Uncertainty principles compared for a Coulomb-plus-quadratic potential in three dimensions

(a) A particle in three dimensions has H = −∇² + V with V = 9r² − 10/r (ħ²/2m = 1). E₀ is its lowest energy. Find which inequalities for the kinetic energy T bound E₀, and how well.
(b) E₀ is its lowest energy with angular momentum ℓ = 1. The rest is as in (a).

Bounds are rounded outwards (lower ones down, upper ones up). Gaps and percentages come from the rounded numbers as printed.

(a) The ground state has no node, so work among radial states. Here ∇²ψ = ψ″ + 2ψ′/r, with weight r².

The radial field r^q has divergence (q + 2)r^(q − 1), so Cauchy–Schwarz gives 4T⟨r^(2q)⟩ ≥ (q + 2)²⟨r^(q − 1)⟩². The power means ⟨r^k⟩^(1/k) grow with k.

Hardy, q = −1. T ≥ (1/4)⟨1/r²⟩, so H ≥ U = 9r² − 10/r + 1/(4r²), and
  r²(U + 100) = 9r⁴ + 100r² − 10r + 1/4 = 100(r − 1/20)² + 9r⁴ ≥ 0
gives E₀ ≥ −100.

Coulomb, q = 0. With s = 1/⟨1/r⟩, T ≥ 1/s², while ⟨r²⟩ ≥ s² and ⟨1/r⟩ = 1/s. So ⟨H⟩ ≥ F = 9s² − 10/s + 1/s², and
  s²(F + 25) = 9s⁴ + 25s² − 10s + 1 = 25(s − 1/5)² + 9s⁴ ≥ 0
gives E₀ ≥ −25.

Heisenberg, q = 1. With s = √⟨r²⟩, T ≥ 9/(4s²). But ⟨1/r⟩ ≥ 1/s points the wrong way for −10/r, so the minimum of 9s² − 10/s + 9/(4s²), about −9.498, is not shown to be a bound. Numerically it lies above E₀.

Sharing T. A share α holds off the attraction, as αT − 10⟨1/r⟩ ≥ −25/α by q = 0, and the rest uses q = 1, with s = √⟨r²⟩ and T ≥ 9/(4s²). The best share is near 0.97. For α = 29/30 the rest is at least F = 9s² + 3/(40s²), and
  s²(F − 8/5) = 9s⁴ − 8s²/5 + 3/40 = 9(s² − 4/45)² + 7/1800 ≥ 0
gives E₀ ≥ −750/29 + 8/5 = −3518/145 > −24.2621.

Upper bound. The mean energy of any trial state is at least E₀. The state ψ = e^(−ar) has ⟨rⁿ⁺¹⟩/⟨rⁿ⟩ = (n + 3)/(2a), and kinetic energy a². So ⟨H⟩ = a² + 27/a² − 10a, which has a minimum near a = 5.19, and a = 21/4 gives E₀ ≤ 441/16 + 48/49 − 105/2 = −18783/784 < −23.9579.

A more flexible state does better. Take ψ = (1 − 7r/12)φ with φ = e^(−9r/2), so that ψ′/φ = 21r/8 − 61/12. Averaging over the normalized φ², ⟨rⁿ⁺¹⟩/⟨rⁿ⟩ = (n + 3)/9, so ⟨1/r⟩ = 9/2, ⟨r⟩ = 1/3, ⟨r²⟩ = 4/27, ⟨r³⟩ = 20/243 and ⟨r⁴⟩ = 40/729. Then
  norm = ⟨49r²/144 − 7r/6 + 1⟩ = 49/972 − 7/18 + 1 = 643/972
  kinetic = ⟨441r²/64 − 427r/16 + 3721/144⟩ = 49/48 − 427/48 + 3721/144 = 2587/144
  potential = ⟨49r⁴/16 − 21r³/2 + 9r² − 245r/72 + 35/3 − 10/r⟩ = 245/1458 − 70/81 + 4/3 − 245/216 + 35/3 − 45 = −197299/5832
and E₀ ≤ (2587/144 − 197299/5832)/(643/972) < −23.9827.

So −24.2621 ≤ E₀ ≤ −23.9827, a gap of 1.0% of the kinetic energy (26.9). Numerically (uncertified) E₀ ≈ −23.98633. On the same scale the lower bounds −100.0000, −25.0000 and −24.2621 miss it by 283%, 3.8% and 1.0%, and the upper bounds −23.9579 and −23.9827 by 0.11% and 0.013%.

(b) Writing ψ = rYf(r), with Y a spherical harmonic, makes f a radial function in 5 dimensions, with ∇²f = f″ + 4f′/r and weight r⁴.

The radial field r^q has divergence (q + 4)r^(q − 1), so Cauchy–Schwarz gives 4T⟨r^(2q)⟩ ≥ (q + 4)²⟨r^(q − 1)⟩².

Hardy, q = −1. T ≥ (9/4)⟨1/r²⟩, so H ≥ U = 9r² − 10/r + 9/(4r²), and
  r²(U + 19/2) = 9r⁴ + 19r²/2 − 10r + 9/4 = 9(r² − 1/6)² + (25/2)(r − 2/5)² ≥ 0
gives E₀ ≥ −19/2 = −9.5.

Coulomb, q = 0. With s = 1/⟨1/r⟩, T ≥ 4/s², while ⟨r²⟩ ≥ s² and ⟨1/r⟩ = 1/s. So ⟨H⟩ ≥ F = 9s² − 10/s + 4/s², and
  s²(F + 7/3) = 9s⁴ + 7s²/3 − 10s + 4 = 9(s² − 1/3)² + (25/3)(s − 3/5)² ≥ 0
gives E₀ ≥ −7/3 > −2.334.

Heisenberg, q = 1. With s = √⟨r²⟩, T ≥ 25/(4s²). But ⟨1/r⟩ ≥ 1/s points the wrong way for −10/r, so the minimum of 9s² − 10/s + 25/(4s²), about 2.825, is not shown to be a bound. Numerically it lies above E₀.

Sharing T. A share α holds off the attraction, as αT − 10⟨1/r⟩ ≥ −25/(4α) by q = 0, and the rest uses q = 1, with s = √⟨r²⟩ and T ≥ 25/(4s²). The best share is near 0.68. For α = 2/3 the rest is at least F = 9s² + 25/(12s²), and
  s²(F − 69/8) = 9s⁴ − 69s²/8 + 25/12 = 9(s² − 23/48)² + 13/768 ≥ 0
gives E₀ ≥ −75/8 + 69/8 = −3/4 = −0.75.

Upper bound. The state f = e^(−ar) has ⟨rⁿ⁺¹⟩/⟨rⁿ⟩ = (n + 5)/(2a), and kinetic energy a². So ⟨H⟩ = a² + 135/(2a²) − 5a, which has a minimum near a = 3.76, and a = 4 gives E₀ ≤ 16 + 135/32 − 20 = 7/32 < 0.219.

A more flexible state does better. Take f = (1 + 5r)φ with φ = e^(−5r), so that f′/φ = −25r. Averaging over the normalized φ², ⟨rⁿ⁺¹⟩/⟨rⁿ⟩ = (n + 5)/10, so ⟨1/r⟩ = 5/2, ⟨r⟩ = 1/2, ⟨r²⟩ = 3/10, ⟨r³⟩ = 21/100 and ⟨r⁴⟩ = 21/125. Then
  norm = ⟨25r² + 10r + 1⟩ = 15/2 + 5 + 1 = 27/2
  kinetic = ⟨625r²⟩ = 375/2
  potential = ⟨225r⁴ + 90r³ + 9r² − 250r − 100 − 10/r⟩ = 189/5 + 189/10 + 27/10 − 125 − 100 − 25 = −953/5
and E₀ ≤ (375/2 − 953/5)/(27/2) = −31/135 < −0.229.

So −0.750 ≤ E₀ ≤ −0.229, a gap of 3.9% of the kinetic energy (13.5). Numerically (uncertified) E₀ ≈ −0.3094. On the same scale the lower bounds −9.500, −2.334 and −0.750 miss it by 68%, 15% and 3.3%, and the upper bounds 0.219 and −0.229 by 3.9% and 0.60%.